Bazley's bounds for two anyons with statistics parameter 1/3 in a trap, with dipolar repulsion

Two anyons in a plane gain the phase exp(iπα), α = 1/3, on exchange, and their wavefunction vanishes at contact. They have H = ½(p₁² + p₂² + r₁² + r₂²) + V in oscillator units, with V = 30/r³ at distance r. E is the lowest level with relative angular momentum −2 + α and an unexcited centre of mass.

Bounds are rounded outwards (lower ones down, upper ones up). Gaps and other percentages come from the printed numbers.

Write the state as f(r) times the free r^(5/3) exp(−r²/4). On f, H = 11/3 + K + V, and means ⟨…⟩ have the weight r^(13/3) exp(−r²/2). Here Krᵏ = k rᵏ − k(k + 10/3) rᵏ⁻², so Kr² = −32/3 + 2r² and Kr⁴ = −(88/3)r² + 4r⁴. ⟨Krᵏ⟩ = 0 and ⟨r⟩ = μ = √2 Γ(19/6)/Γ(8/3) ≈ 2.204228 give ⟨r⁻³⟩ = (9/91)μ, ⟨r⁻¹⟩ = (3/13)μ, ⟨r²⟩ = 16/3, ⟨r³⟩ = (19/3)μ, ⟨r⁴⟩ = 352/9, ⟨r⁵⟩ = (475/9)μ, ⟨r⁶⟩ = 9856/27, ⟨r⁷⟩ = (14725/27)μ, ⟨r⁸⟩ = 335104/81, ⟨r⁹⟩ = (544825/81)μ and ⟨r¹¹⟩ = (23427475/243)μ.

K has eigenfunctions f₀ = 1, f₁ = 1 − (3/16)r² and f₂ = 1 − (3/8)r² + (9/352)r⁴, at 0, 2 and 4, and ⟨f₁²⟩ = ⟨1 − (3/8)r² + (9/256)r⁴⟩ = 1 − 2 + 11/8 = 3/8 and ⟨f₂²⟩ = ⟨1 − (3/4)r² + (135/704)r⁴ − (27/1408)r⁶ + (81/123904)r⁸⟩ = 1 − 4 + 15/2 − 7 + 119/44 = 9/44. If P projects on the first n, Schwarz's inequality gives Bazley's V ≥ P(PV⁻¹P)⁻¹P. K plus this smaller operator is an n × n matrix with all other levels untouched, so its levels are lower bounds. V⁻¹ = r³/30 needs
⟨f₀|r³|f₀⟩ = ⟨r³⟩ = (19/3)μ
⟨f₀|r³|f₁⟩ = ⟨r³ − (3/16)r⁵⟩ = (19/3)μ − (475/48)μ = −(57/16)μ
⟨f₁|r³|f₁⟩ = ⟨r³ − (3/8)r⁵ + (9/256)r⁷⟩ = (19/3)μ − (475/24)μ + (14725/768)μ = (1463/256)μ
⟨f₀|r³|f₂⟩ = ⟨r³ − (3/8)r⁵ + (9/352)r⁷⟩ = (19/3)μ − (475/24)μ + (14725/1056)μ = (171/352)μ
⟨f₁|r³|f₂⟩ = ⟨r³ − (9/16)r⁵ + (135/1408)r⁷ − (27/5632)r⁹⟩ = (19/3)μ − (475/16)μ + (73625/1408)μ − (544825/16896)μ = −(18639/5632)μ
⟨f₂|r³|f₂⟩ = ⟨r³ − (3/4)r⁵ + (135/704)r⁷ − (27/1408)r⁹ + (81/123904)r¹¹⟩ = (19/3)μ − (475/12)μ + (73625/704)μ − (544825/4224)μ + (23427475/371712)μ = (665817/123904)μ.
Normalized, V⁻¹ ≈ [[0.4653, −0.4274, 0.07892], [−0.4274, 1.120, −0.8780], [0.07892, −0.8780, 1.930]], which is inverted before rounding.
n = 1 gives the level 30/((19/3)μ) ≈ 2.149, but f₁ stays at 2, so only E − 11/3 ≥ 2.
For n = 2, inverting and adding K gives [[3.309, 1.263], [1.263, 3.375]], with lowest eigenvalue 3.342 − √(0.033² + 1.263²) ≈ 2.079 < 4, so E − 11/3 ≥ 2.078.
For n = 3, inverting and adding K gives [[4.0113, 2.1803, 0.8277], [2.1803, 4.5732, 1.0813], [0.8277, 1.0813, 4.9761]], with lowest eigenvalue 2.090 < 6, so E − 11/3 ≥ 2.090.

From above, ⟨1/r³ − (3/16)/r⟩ = (9/91)μ − (9/208)μ = (81/1456)μ and ⟨1/r³ − (3/8)/r + (9/256)r⟩ = (9/91)μ − (9/104)μ + (9/256)μ = (1107/23296)μ give the Ritz matrix [[6.540, 6.007], [6.007, 10.379]], with lowest eigenvalue 8.4595 − √(1.9195² + 6.007²) ≈ 2.153. Here are the bounds on E − 11/3, with gaps relative to V's shift of this level, about 2.10.
n | lower | upper | gap
1 | 2.000 | 6.541 | 216%
2 | 2.078 | 2.154 | 3.6%
4 | 2.0956 | 2.1047 | 0.43%
8 | 2.09969 | 2.10015 | 0.022%
16 | 2.1000022 | 2.1000067 | 0.00021%
32 | 2.10000606 | 2.10000631 | 1.2×10⁻⁵%
The last step divides the gap by 0.00021/(1.2×10⁻⁵) ≈ 18, and 32% of the rest is the lower bound's, measured from the middle of the final enclosure. Inner projections and Rayleigh–Ritz on 16 powers of r, odd ones included (0.095 s), give 2.1000061392 ≤ E − 11/3 ≤ 2.1000061421. Altogether 5.7666728058 ≤ E ≤ 5.7666728088.